XY triangular-lattice fragment of six spins with a staggered mode

With Pauli matrices X, Y, Z, and no cut-off on the quanta, whose energy is the unit,
H = h + a†a + gV(a + a†), g = 0.4,
h = 0.5(X₁ + X₂ + X₃ + X₄ + X₅ + X₆) + 0.5(X₁X₂ + Y₁Y₂ + X₂X₃ + Y₂Y₃ + X₂X₄ + Y₂Y₄ + X₂X₅ + Y₂Y₅ + X₃X₄ + Y₃Y₄ + X₃X₆ + Y₃Y₆ + X₄X₅ + Y₄Y₅),
V = Z₁ − Z₂ + Z₃ + Z₄ + Z₅ − Z₆.
Enclose the lowest energy E.

Bounds are rounded outwards (lower ones down, upper ones up). Gaps come from the printed numbers.

h has the lowest level −3.834. With |A|² = A†A, dropping |a + gV|² leaves h − 0.16V² ≥ −6.903, where
V² = 6 − 2(Z₁Z₂ − Z₁Z₃ − Z₁Z₄ − Z₁Z₅ + Z₁Z₆ + Z₂Z₃ + Z₂Z₄ + Z₂Z₅ − Z₂Z₆ − Z₃Z₄ − Z₃Z₅ + Z₃Z₆ − Z₄Z₅ + Z₄Z₆ + Z₅Z₆).
The bound ignores the commutators
C = [h, V] = −i(Y₁ − Y₂ + Y₃ + Y₄ + Y₅ − Y₆) + 2i(X₁Y₂ − Y₁X₂ − X₂Y₃ + Y₂X₃ − X₂Y₄ + Y₂X₄ − X₂Y₅ + Y₂X₅ + X₃Y₆ − Y₃X₆),
D = [V, C] = −2(X₁ + X₂ + X₃ + X₄ + X₅ + X₆) − 8(X₁X₂ + Y₁Y₂ + X₂X₃ + Y₂Y₃ + X₂X₄ + Y₂Y₄ + X₂X₅ + Y₂Y₅ + X₃X₆ + Y₃Y₆),
C†C = 46 + 4(X₁ + X₄ + X₅ + X₆) + 16X₂ + 8X₃ − 2(Y₁Y₂ + Y₁Y₆ + Y₂Y₃ + Y₂Y₄ + Y₂Y₅ + Y₃Y₆ + Y₄Y₆ + Y₅Y₆) − 8(Z₁Z₂ − X₁X₃ − X₁X₄ − X₁X₅ + Z₂Z₃ + Z₂Z₄ + Z₂Z₅ − X₂X₆ − X₃X₄ − X₃X₅ + Z₃Z₆ − X₄X₅) + 10(Y₁Y₃ + Y₁Y₄ + Y₁Y₅ + Y₂Y₆ + Y₃Y₄ + Y₃Y₅ + Y₄Y₅) − 4(X₁Y₂Y₃ + Y₁Y₂X₃ + X₁Y₂Y₄ + Y₁Y₂X₄ + X₁Y₂Y₅ + Y₁Y₂X₅ − X₁Y₂Y₆ + Y₁X₂Y₆ + Y₁X₃Y₆ − Y₁Y₃X₆ + Y₂X₃Y₄ + Y₂Y₃X₄ + Y₂X₃Y₅ + Y₂Y₃X₅ + X₂Y₃Y₆ + Y₂Y₃X₆ + Y₂X₄Y₅ + Y₂Y₄X₅ + X₂Y₄Y₆ − Y₂X₄Y₆ + X₂Y₅Y₆ − Y₂X₅Y₆ + X₃Y₄Y₆ − Y₃Y₄X₆ + X₃Y₅Y₆ − Y₃Y₅X₆) + 8(Y₁X₂Y₃ + Y₁X₂Y₄ + Y₁X₂Y₅ + X₂Y₃Y₄ + X₂Y₃Y₅ + Y₂X₃Y₆ + X₂Y₄Y₅) + 8(X₁Y₂X₃Y₆ − X₁Y₂Y₃X₆ − Y₁X₂X₃Y₆ + Y₁X₂Y₃X₆ − X₂X₃Y₄Y₆ + X₂Y₃Y₄X₆ + Y₂X₃X₄Y₆ − Y₂Y₃X₄X₆ − X₂X₃Y₅Y₆ + X₂Y₃Y₅X₆ + Y₂X₃X₅Y₆ − Y₂Y₃X₅X₆).

Eigenstates have ⟨[H, Va]⟩ = ⟨(C − V)a − gV²⟩ = 0. Adding cg times this and its adjoint turns the square into |a + g(1 − c)V − gcC|², and leaves h − g²[(1 + c²)V² − c(1 − c)D + c²C†C]. Its lowest level, a lower bound on E for any c, is at least −6.790 at c = 0.03, −6.741 at 0.05, −6.704 at 0.1, −6.803 at 0.15 and −7.066 at 0.2 (near the best of eleven values tried, 10 ms in all). For c = 0.1 the operator is
h − 0.1616V² + 0.0144D − 0.0016C†C.

The adiabatic bound works with the coordinate q = (a + a†)/2 instead. The zero-point energy of an oscillator of frequency κ gives a†a ≥ (1 − κ²)q² − (1 − κ)/2, and what is left can be minimized at each q. The lowest level of h + 0.8qV is concave in q, so it lies above its chords, and its slope is at most 4.8 in size. At q = 0, ±0.4, …, ±2.8 it is at least −3.834, −4.285, −5.521, −7.081, −8.769, −10.526, −12.326, −14.154. With κ = 0.05 the worst piece is −1.526 − 4.5q + 0.9975q² − 0.475, at q ≈ 2.256, so E ≥ −7.077. A finer and wider grid gives −7.073 at κ = 0.05, and a coherent state at q = 2.3 gives E ≤ −6.582.

Ritz gives −4.290 with 1 quantum, −4.798 with 2, −5.687 with 4, −6.444 with 8 and −6.60815 with 16. From below, E ≥ x if every 64×64 pivot Fₙ = h + n − x − (n + 1)g²VFₙ₊₁⁻¹V is positive, where a completed square shows Fₙ ≥ n/2 for large n. With that and Ritz at 39 quanta, E is in [−6.6084330, −6.6084329] (0.1 s). Relative to the shift from h's level (≈ 2.77) the gaps are 11% (square), 3.5% (commutator) and 17% (adiabatic).

uncertified means | h | V² | D | C†C
lowest level at c = 0 | −2.09 | 30.09 | 28.06 | 68.57
at c = 0.1 | −1.70 | 32.18 | 21.98 | 72.58
Ritz state, with ⟨a†a⟩ ≈ 5.0 | −1.53 | 32.71 | 19.61 | 81.55

As g varies, with the lower bounds on the left:
g | square | commutator (c) | adiabatic (κ) | E | coherent state
0.1 | −3.914 | −3.881 (0.2) | −3.889 (0.9) | [−3.863, −3.862] | −3.833
0.2 | −4.202 | −4.056 (0.2) | −4.075 (0.55) | [−3.971, −3.970] | −3.833
0.3 | −5.025 | −4.761 (0.15) | −5.000 (0.1) | [−4.595, −4.594] | −4.525
0.4 | −6.903 | −6.704 (0.1) | −7.073 (0.05) | [−6.609, −6.608] | −6.582
0.6 | −13.525 | −13.422 (0.05) | −13.873 (0) | [−13.379, −13.378] | −13.369
0.8 | −23.374 | −23.312 (0.02) | −23.784 (0) | [−23.286, −23.285] | −23.282